A two-dimensional donor with Rashba coupling, in an in-plane Zeeman field

In effective atomic units, H = ½p² + 1.5(σ_xp_y − σ_yp_x) − ½σ_x − 1/r, with Pauli matrices σ. Enclose E, the lowest level with even parity under x → −x combined with σ_x, in the 2D continuum.

Bounds are rounded outwards (lower ones down, upper ones up). Gaps and percentages come from the printed numbers.

Without the attraction, H₀ has the lowest band ½p² − √((1.5p_y − 0.5)² + (1.5p_x)²). At its minimum the spin lies along the field, and the energy is E₀ = −1.5²/2 − 0.5 = −1.625. Below, a label (m, spin) stands for its normalized projection on the mirror sector, so that m = 0 with ↑ has the spinor (|↑⟩ + |↓⟩)/√2.

Absorbing the coupling into a matrix gauge field costs at most (2.25 + 2.25)/2, so the diamagnetic inequality gives E ≥ −2 − 2.25 − 0.5 = −4.75. Giving 0.285p² to the attraction puts its lowest level in this sector, n = 1/2, at −2/0.57. Then the band of H₀ − 0.285p² starts at −1.5²/0.86 − 0.5 = −134/43. Together, E ≥ −6.626. From above, the trial function e^(−λr) with n, m, spin = 1/2, 0, ↑ has ⟨H⟩ = 0.5λ² − 2λ − 0.5, and λ = 2 gives E ≤ −2.5.

To prove E ≥ ε, show that H − ε has no negative eigenvalue. For a share t of the kinetic energy, write H − ε = [t(p² + λ²)/2 − 1/r] + W. The bracket is diagonal in the Sturmians, which are Coulomb functions with the common exponent λ and ⟨1/r⟩ = 1. Its entries are tλn − 1, with n = radial nodes + |m| + ½, so only the first few are negative. If W ≥ 0, then W ≥ WP(PWP)⁻¹PW for any projector P (Aronszajn), and with P on a few Sturmians that leaves a finite matrix. For one function φ, with w = ⟨s, Wφ⟩ on each Sturmian s, the determinant changes sign, so that one negative eigenvalue is lifted, if ⟨φ, Wφ⟩ + Σw²/(tλn − 1) < 0. Sturmians left out of a table have w = 0.

Take t = 0.46, λ = 3 and ε = −4.66. Then the band of H₀ − 0.23p² starts at −1.5²/1.08 − 0.5 = −31/12. That is at least ε + tλ²/2 = −2.59, so W ≥ 0. For the single Sturmian φ with n, m, spin = 1/2, 0, ↑,
  Wφ = [0.81/r + 0.16 + 1.5(σ_xp_y − σ_yp_x) − ½σ_x]φ.
The table has each operator's element between s and φ at λ = 1. By scaling, w is their sum with the weights 0.16/3 ≈ 0.053333, 1.5 and −0.5/3 ≈ −0.16667, plus 0.81 for s = φ.
s (n, m, spin) | overlap | σ_xp_y − σ_yp_x | σ_x | w | tλn − 1 | w²/(tλn − 1)
1/2, 0, ↑ | 1/2 | 0 | 1/2 | 0.7533 | −0.31 | −1.831
3/2, 0, ↑ | −1/2 | 0 | −1/2 | 0.05667 | 1.07 | 0.0030
3/2, 1, ↓ | 0 | √2/2 | 0 | 1.061 | 1.07 | 1.052
The last column and ⟨φ, Wφ⟩ = 0.7533 add up to −0.023 < 0. That lifts the bracket's only negative entry, so E ≥ −4.66.

A mixture φ = Σ c·s does better, at t = 0.41, λ = 3 and ε = −4.32. Then the band of H₀ − 0.205p² starts at −1.5²/1.18 − 0.5 = −142/59. That covers ε + tλ²/2 = −2.475. With ⟨X⟩ for ⟨s, Xφ⟩ at λ = 3,
  w = ⟨s, Wφ⟩ = 1.77·n·c − 0.18⟨1⟩ + 1.5⟨σ_xp_y − σ_yp_x⟩ − 0.5⟨σ_x⟩.
s (n, m, spin) | c | ⟨1⟩ | ⟨σ_xp_y − σ_yp_x⟩ | ⟨σ_x⟩ | w | tλn − 1 | w²/(tλn − 1)
1/2, 0, ↑ | 4 | 0.6667 | −0.7071 | 0.6667 | 2.026 | −0.385 | −10.66
3/2, 0, ↑ | 0 | −0.6667 | 0 | −0.6667 | 0.4534 | 0.845 | 0.2433
3/2, 1, ↑ | 0 | 0 | 0 | −0.5000 | 0.2500 | 0.845 | 0.07396
3/2, 1, ↓ | −1 | −0.5000 | 2.828 | 0 | 1.677 | 0.845 | 3.328
5/2, 0, ↑ | 0 | 0 | 0.7071 | 0 | 1.061 | 2.075 | 0.5425
5/2, 1, ↑ | 0 | 0 | 0 | 0.2887 | −0.1444 | 2.075 | 0.010
5/2, 1, ↓ | 0 | 0.2887 | 0 | 0 | −0.05197 | 2.075 | 0.0013
Here Σ cw = 6.427 and the last column sums to −6.461. Their total is negative, so E ≥ −4.32.

Now P takes all Sturmians with n ≤ N. The upper bound is Rayleigh–Ritz's in the same shells, with its own λ, and both are checked in interval arithmetic.
N | functions | λ | t | lower | upper | gap/binding | seconds, given λ
1/2 | 1 | 2.9 | 0.48 | −4.69 | −2.5 | 0.85 | 0.009
3/2 | 4 | 2.8 | 0.44 | −4.277 | −4.10 | 0.068 | 0.009
5/2 | 9 | 2.8 | 0.438 | −4.2226 | −4.200 | 0.0087 | 0.01
9/2 | 25 | 2.8 | 0.437 | −4.215384 | −4.21515 | 9.0e-5 | 0.01
13/2 | 49 | 2.8 | 0.43 | −4.2153099 | −4.2153076 | 8.9e-7 | 0.01
λ and t are only roughly tuned in each row, so a row can do worse than an earlier bound. The binding energy obeys 2.5903076 ≤ E₀ − E ≤ 2.5903099, and relative gaps use its lower end. The earlier lower bounds fall short of the best upper one by 21% (diamagnetic inequality), 93% (shared kinetic energy), 17% (one-function projection) and 4.0% (mixture).

Perturbation theory from −2 adds −0.5 at first order, and −2.25 (|m| = 1) at second order. Its total, −4.750, is below the best lower bound by 21% of the binding energy.

Keeping only the lowest angular momenta, at N = 9/2 and the same λ, with t searched afresh:
max abs(m) | its weight in ψ at N = 13/2 (uncertified) | lower | upper
0 | 0.74164 | −4.62 | −2.4
1 | 0.25696 | −4.2173 | −4.2096
2 | 0.00139 | −4.215386 | −4.21513
3 | 5.5e-6 | −4.215384 | −4.21515

The best Ritz function's moments (uncertified), with the first trial's in brackets, are ⟨1/r⟩ ≈ 4.47 (4.00), ⟨r⟩ ≈ 0.428 (0.500), ⟨σ_xp_y − σ_yp_x⟩ ≈ −2.10 (0) and ⟨σ_x⟩ ≈ 0.809 (1.00).

Varying a factor on the coupling:
factor | E₀ | binding at least | at most
0.3 | −0.60125 | 2.0713 | 2.0714
0.7 | −1.05125 | 2.3331 | 2.3332
1 | −1.625 | 2.5903 | 2.5904
1.4 | −2.705 | 2.9585 | 2.9586

The sector's lowest level of H + gσ_x is concave in g, and its slope is the mean ⟨σ_x⟩. So the chords between lower bounds at ±g and E ≤ −4.2153076 enclose that mean.
g | lower at g | lower at −g | mean ≥ | ≤
0.1 | −4.1350519 | −4.2968815 | 0.802 | 0.816
0.01 | −4.2072227 | −4.2234102 | 0.8084 | 0.8103
0.002 | −4.2136914 | −4.2169289 | 0.8081 | 0.8107